A Peierls distortion of the spinless t–V model on the two-leg ladder at n = 1/4

Spinless fermions move on an infinite one-dimensional lattice with sites A, B, C and D in each cell. Each cell's bonds, with the far end's cell offset in brackets, are of two types:
  α (legs): A–C, B–D, C–A(1), D–B(1), with t = 1, V = 3
  β (rungs): A–B, C–D, with t = 0.5, V = 1.5
Each site has three bonds.

  H = Σ_bonds [−t T_ij + V n_i n_j],

with T_ij = c†_i c_j + h.c. and n_i = c†_i c_i. There are n = 1/4 fermions per site, or 1 per cell, and e is the ground-state energy per site. A static distortion multiplies t by 1 + u on A–C and B–D, and by 1 − u on C–A(1) and D–B(1), at an elastic cost Ku² per site, with |u| ≤ 1. For which K does the minimum of Φ = e(u) + Ku² provably lie at u ≠ 0, and where?

Bounds on e, Φ and |u| are rounded outwards (lower ones down, upper ones up), and the limits on K down. Gaps come from the printed numbers.

Lower bounds come from Anderson's argument. In a symmetry-averaged state equivalent terms have equal means, so one cell of H − μ Σ n_i has the same mean as any cluster operator h with the same total coefficient for each type of term. That mean is at least the lowest level of h over all particle numbers. All sites are equivalent. At u ≠ 0 only the symmetries that keep the distortion count, so some types split. The coefficients are optimized on the sites A0 B0 C0 D0 A1 B1, and then on A0 B0 C0 D0 A1 B1 C1 D1 A2 B2 C2 D2 A3, in 2 s a point. Sites are named by position, so B1 is site B of cell 1. Upper bounds are from matrix-product states of bond dimension up to 56. The gap between the two is given relative to the energy 0.6541 that the undistorted trial state gains over uncorrelated sites, filled at random. At u = 0 these have energy 0.2344.

At u = 0, with sites numbered from 1 as listed, the coefficients on six sites, at μ = −1.08, round to
  h = −4(T_13 + T_24 + T_35 + T_46)/4 − 0.74(T_12 + T_56)/2 − 0.26 T_34 + 12(n_1 n_3 + n_2 n_4 + n_3 n_5 + n_4 n_6)/4 + 1.31(n_1 n_2 + n_5 n_6)/2 + 1.69 n_3 n_4 + 1.88(n_1 + n_2 + n_5 + n_6)/4 + 2.44(n_3 + n_4)/2.
With 0, 1, 2, … fermions the lowest levels are about 0.00, −0.948, −0.947, −0.06, 2.12, 9.76, 19.32. The proved minimum gives e ≥ [−0.9482 − 1.08]/4 ≥ −0.5071. A separate certificate, not shown, has less rounded coefficients, and its own minimum over all particle numbers gives −0.5070.

At u = 0.5, the coefficients on six sites, at μ = −1.09, round to
  h = −3(T_13 + T_24)/2 − (T_35 + T_46)/2 − 0.36 T_12 − 0.24 T_34 − 0.4 T_56 + 6(n_1 n_3 + n_2 n_4)/2 + 6(n_3 n_5 + n_4 n_6)/2 + 0.85 n_1 n_2 + 1.71 n_3 n_4 + 0.44 n_5 n_6 + 1.84(n_1 + n_2)/2 + 2.44(n_3 + n_4)/2 + 0.08(n_5 + n_6)/2.
The levels are about 0.00, −0.944, −0.944, −0.20, 1.76, 9.66, 19.36. The proved minimum gives e ≥ [−0.9441 − 1.09]/4 ≥ −0.5086. A separate certificate with less rounded coefficients gives −0.5085.

The table's other lower bounds, including all those on 13 sites, come from separate certificates that are not shown. Unless stated otherwise, what follows uses the better lower bound in each row.
u | lower bound, 6 sites | lower bound, 13 sites | upper bound | gap
0 | −0.5070 | −0.4406 | −0.4197 | 3.2%
0.1 | −0.5070 | −0.4412 | – | –
0.2 | −0.5071 | −0.4430 | −0.4238 | 2.9%
0.3 | −0.5074 | −0.4461 | −0.4294 | 2.6%
0.4 | −0.5078 | −0.4509 | −0.4382 | 1.9%
0.5 | −0.5085 | −0.4594 | −0.4514 | 1.2%
0.6 | −0.5096 | −0.4755 | −0.4706 | 0.75%
0.8 | −0.5297 | −0.5170 | −0.5144 | 0.40%
1 | −0.5707 | −0.5641 | – | –

The lattice distorts if some trial state has Φ below the lower bound at u = 0:
  u = 0.2: −0.4238 is too high
  u = 0.3: −0.4294 is too high
  u = 0.4: −0.4382 is too high
  u = 0.5: (−0.4406 + 0.4514)/0.5² proves it for K < 0.043
  u = 0.6: (−0.4406 + 0.4706)/0.6² proves it for K < 0.083
  u = 0.8: (−0.4406 + 0.5144)/0.8² proves it for K < 0.115
So u ≠ 0 for every K < 0.115. The bound from six sites would reach K < 0.011. If the trial energy at u = 0 were exact, the limit would be 0.147.

A symmetry reverses u, and e is concave in u since H is linear in it. So between grid points e lies above the chords of the lower bounds. At K = 0.092 the best trial state has Φ ≤ −0.5144 + 0.092 × 0.8² ≤ −0.4555.
range of u | slope of the chord | Φ is at least | verdict
0 to 0.1 | −0.006 | −0.4407 | excluded
0.1 to 0.2 | −0.018 | −0.4403 | excluded
0.2 to 0.3 | −0.031 | −0.4394 | excluded
0.3 to 0.4 | −0.048 | −0.4379 | excluded
0.4 to 0.5 | −0.085 | −0.4366 | excluded
0.5 to 0.6 | −0.161 | −0.4424 | excluded
0.6 to 0.8 | −0.2075 | −0.4582 | possible
0.8 to 1 | −0.2355 | −0.4721 | possible
Solving for the crossings, and rounding outwards, leaves 0.75 ≤ |u| ≤ 1.

At K = 0.063, u = 0.8 gives Φ ≤ −0.4740, which leaves 0.77 ≤ |u| ≤ 1. At K = 0.2, u = 0 gives Φ ≤ −0.4197, which leaves |u| ≤ 0.4. At K = 0.6, u = 0 gives Φ ≤ −0.4197, which leaves |u| ≤ 0.2.